Effective mass along ∇x from the ground state's density, in a base-centred orthorhombic lattice with space group Cmmm

In the infinite continuum, H = −∇² + (∇²√ρ)/√ρ has ground state √ρ, where

ρ = 1 − 0.4 C₁ − 0.5 C₂
C₁ = cos z
C₂ = cos x cos y cos z

The coordinates are the phases of the reciprocal basis vectors, in which ∇² = ∂x² + 1.5∂y² + 2∂z². For small k along ∇x the lowest band is φ|k|². Bound φ = m/m*, which is also a mean-field condensate's superfluid fraction at this density.

Bounds are rounded outwards (lower ones down, upper ones up). Percentages come from the printed numbers.

For periodic u, the state √ρ exp(iκ(x + u)) has energy κ²J, where J = ⟨ρ|∇(x + u)|²⟩ is a mean over the cell. The best u is exact to order κ², so φ = min J. Term by term, 0.1 ≤ ρ ≤ 1.9, so φ ≥ 0.1. By Cauchy–Schwarz, any conserved current also gives a lower bound. A uniform one gives φ ≥ 1/⟨1/ρ⟩ ≥ 0.84, and straight streamlines (Leggett) the mean of each line's harmonic mean, φ ≥ 0.96. At fixed x, ρ averages to 1, so no u(x) improves on φ ≤ 1.

Any u has a residual r = ∇·ρ∇(x + u), and correcting it would lower J by exactly ⟨r (−∇·ρ∇)⁻¹ r⟩. Replacing ρ there by its extremes puts the minimum between J − R/0.1 and J − R/1.9, where R = ⟨r (−∇²)⁻¹ r⟩. These seven waves are needed, with −∇²f = tf:

wave | t | mean square
f₁ = sin x cos y cos z | 4.5 | 1/8
f₂ = sin x cos y | 2.5 | 1/4
f₃ = sin 2x | 4 | 1/2
f₄ = sin 2x cos 2y | 10 | 1/4
f₅ = sin x cos y cos 2z | 10.5 | 1/8
f₆ = sin 2x cos 2z | 12 | 1/4
f₇ = sin 2x cos 2y cos 2z | 18 | 1/8

∇x·∇C₁ = 0 and ∇x·∇C₂ = −f₁. So u = 0 has r = 0.5 f₁ and R = 0.5²×(1/8)/4.5 ≈ 0.006944, giving 0.9305 ≤ φ ≤ 0.9964, which gains nothing from below. Next vary u in f₁.

−∇·(C₁∇f₁) = (5/4) f₂ + (13/4) f₅
−∇·(C₂∇f₁) = (1/4) f₃ + (5/8) f₄ + (3/4) f₆ + (9/8) f₇

With coefficient c₁, J = 1 − 0.125 c₁ + 0.5625 c₁². Near its minimum, u = 0.11 f₁ has J ≈ 0.99306 and
r = 0.005 f₁ + 0.055 f₂ + 0.01375 f₃ + 0.034375 f₄ + 0.143 f₅ + 0.04125 f₆ + 0.061875 f₇.
Then R ≈ 0.000662 (its largest parts being 46% from f₂, 37% from f₅ and 5.4% from f₆), so 0.9864 ≤ φ ≤ 0.9928. The best u has the symmetry of ∇x·∇ρ, and all such waves up to a cutoff give:

symmetrized waves in u | J ≤ | φ ≥ | φ ≤ | width/(1 − φ) | time
3 with t ≤ 4.5 | 0.9928 | 0.9888 | 0.9926 | 49% | 1 ms
7 with t ≤ 10.5 | 0.9924 | 0.9911 | 0.9924 | 17% | 0.8 ms
16 with t ≤ 18.5 | 0.99224 | 0.99180 | 0.99222 | 5.4% | 0.8 ms
36 with t ≤ 34.5 | 0.992185 | 0.992127 | 0.992182 | 0.70% | 9 ms
82 with t ≤ 60 | 0.9921762 | 0.9921684 | 0.9921758 | 0.095% | 2 ms
182 with t ≤ 106 | 0.99217485 | 0.99217403 | 0.99217481 | 0.010% | 12 ms
401 with t ≤ 182 | 0.99217470 | 0.99217464 | 0.99217470 | 0.00077% | 46 ms

So 1.00788701 ≤ m*/m ≤ 1.00788708. Second order in ρ − 1 gives 1 − 0.006944, which is provably too high, by about 11% of 1 − φ. Along ∇y, φ lies in [0.98819, 0.98820], so that direction is heavier. Along ∇z, φ lies in [0.89612, 0.89613], so that direction is heavier.

Changing the modulation gives:

ρ | second order | certified φ
1 − 0.2 C₁ − 0.25 C₂ | 0.99826 | [0.99821, 0.99822]
1 − 0.5 C₂ | 0.99306 | [0.99293, 0.99294]
1 − 0.4 C₁ | 1 | 1